Certified bond orders and spin correlations of 2-phenylbutadiene in the Hubbard model

The molecule is C₁₀H₁₀, with the SMILES C=CC(=C)c1ccccc1. Its 10 carbons, numbered in that order, have one π orbital each, and the 10 bonds are 1–2–3–4, 5–6–7–8–9–10, 3–5 and 5–10. The Hamiltonian is H = −t Σ hᵢⱼ + U Σ nᵢ↑nᵢ↓, where hᵢⱼ = Σσ (c†ᵢσ cⱼσ + h.c.) hops along a bond. Here t = 1 and U = 1.5, so energies are in units of t.

Consider the lowest state of this finite lattice model with 10 π electrons and total spin S = Sᶻ = 0, or the equal mixture if there are several. We bound its expectation values of 11 local operators X, such as h₁₂, n₁↑n₁↓ and S₁·S₂. A bond's order is ⟨hᵢⱼ⟩/2.

Bounds are rounded outwards (lower ones down, upper ones up). Ratios and percentages come from the printed numbers.

The Hückel levels are ±2.214, ±1.675, ±1 (twice) and ±0.539, so 10 free electrons close a shell below a gap of 1.078. Atom by atom, the frontier orbitals are (0.47, 0.26, −0.34, −0.62, 0.19, 0.22, −0.07, −0.26, −0.07, 0.22) at −0.539 and (0.47, −0.26, −0.34, 0.62, −0.19, 0.22, 0.07, −0.26, 0.07, 0.22) at 0.539. A Lanczos vector of spin 0 over 63,504 determinants shows that the lowest singlet has ⟨H⟩ ≤ −9.5490, against −9.1072 for the best determinant found, a correlation energy of 0.4418. So that singlet's ⟨X⟩ lies between the least and greatest values over all moments that obey its ceiling on ⟨H⟩, make ⟨A†B⟩ a positive semidefinite matrix, and have ⟨A†Z⟩ = 0 for Z = Σnᵢ − 10 and the total Sᶻ and S⁺. They are also invariant under spin rotations, particle–hole conjugation and the symmetry (6↔10, 7↔9). A and B run over 1, cᵢσ, nᵢ, nᵢ↑nᵢ↓, cᵢ↑cᵢ↓ and the spins Sᵢ and the families below, together with adjoints, spin-rotated images and i ↔ j.

level | added | moments | ⟨H⟩ ≥ | room under the ceiling | room/correlation energy | seconds for all X
1 | nᵢ↓cᵢ↑ on the 10 atoms | 192 | −9.7605 | 0.2115 | 48% | 1.6
2 | Sᶻᵢcⱼ↑ + S⁻ᵢcⱼ↓ on the 10 bonds; Sᶻᵢcₖ↑ + S⁻ᵢcₖ↓ on the 12 pairs i, k two bonds apart | 616 | −9.5977 | 0.0487 | 11% | 6.6
3 | c†ⱼ↓cᵢ↑cᵢ↓ on the 10 bonds; nᵢcⱼ↑ on the 10 bonds; c†ᵢσ cⱼσ′ and cᵢσ cⱼσ′ on the 10 bonds | 1390 | −9.5696 | 0.0206 | 4.7% | 40
4 | stationarity conditions, ⟨[H, A†B]⟩ = 0, true of any eigenstate, for A and B of the form cᵢ↑ or nᵢ↓cᵢ↑ | 1390 | −9.5674 | 0.0184 | 4.2% | 40

Each end of each interval on ⟨X⟩ has its own verified certificate.

X | free electrons | level 1 | level 2 | level 3 | level 4 | symmetry-averaged trial state
h₁₂ | 1.812 | [1.09, 1.95] | [1.48, 1.87] | [1.573, 1.817] | [1.668, 1.735] | 1.714
h₂₃ | 0.827 | [0.28, 1.37] | [0.53, 1.08] | [0.628, 0.982] | [0.760, 0.842] | 0.801
h₃₄ | 1.658 | [0.90, 1.86] | [1.31, 1.75] | [1.417, 1.689] | [1.517, 1.610] | 1.580
h₃₅ | 0.743 | [0.21, 1.27] | [0.48, 1.00] | [0.570, 0.901] | [0.681, 0.785] | 0.723
h₅₆ | 1.235 | [0.85, 1.36] | [1.07, 1.29] | [1.127, 1.263] | [1.170, 1.222] | 1.206
h₁₂ − h₃₅ | 1.069 | [0.18, 1.53] | [0.64, 1.27] | [0.768, 1.169] | [0.918, 1.033] | 0.991
n₁↑n₁↓ | 0.250 | [0.04, 0.31] | [0.111, 0.220] | [0.1299, 0.2005] | [0.1581, 0.1717] | 0.1650
n₅↑n₅↓ | 0.250 | [0.09, 0.33] | [0.159, 0.249] | [0.1765, 0.2348] | [0.1967, 0.2195] | 0.2080
S₁·S₂ | −0.308 | [−0.65, 0.65] | [−0.504, −0.321] | [−0.4751, −0.3572] | [−0.4276, −0.4033] | −0.4188
S₂·S₄ | 0.000 | [−0.63, 0.63] | [−0.069, 0.093] | [−0.020, 0.076] | [−0.007, 0.061] | 0.035
S₃·S₅ | −0.052 | [−0.58, 0.58] | [−0.157, 0.006] | [−0.125, −0.020] | [−0.106, −0.032] | −0.064

Level 1 proves that bond 1–2 has a higher order than 3–5. Level 2 proves that the interaction lowers ⟨n₁↑n₁↓⟩, that the interaction lowers ⟨S₁·S₂⟩ and that the interaction lowers ⟨n₅↑n₅↓⟩. No level proves that the spins on atoms 2 and 4 are ferromagnetically correlated, as in the trial state. Subtracting level 4's intervals of h₁₂ and h₃₅ would give [0.883, 1.054], 1.49 times as wide as bounding the difference itself. Stationarity narrows the intervals by 29% for S₂·S₄ up to 81% for n₁↑n₁↓.

A worse trial state raises the ceiling. At level 3 the interval for h₃₅ then grows like this:

ceiling raised by | room | interval | width/√room
0 | 0.0206 | [0.570, 0.901] | 2.3
0.02 | 0.0406 | [0.501, 0.966] | 2.3
0.06 | 0.0806 | [0.403, 1.056] | 2.3
0.3 | 0.3206 | [0.060, 1.345] | 2.3

From the first row to the third, the width goes as the room to the power 0.50, near the ½ expected if the least energy at fixed ⟨X⟩ is quadratic in ⟨X⟩.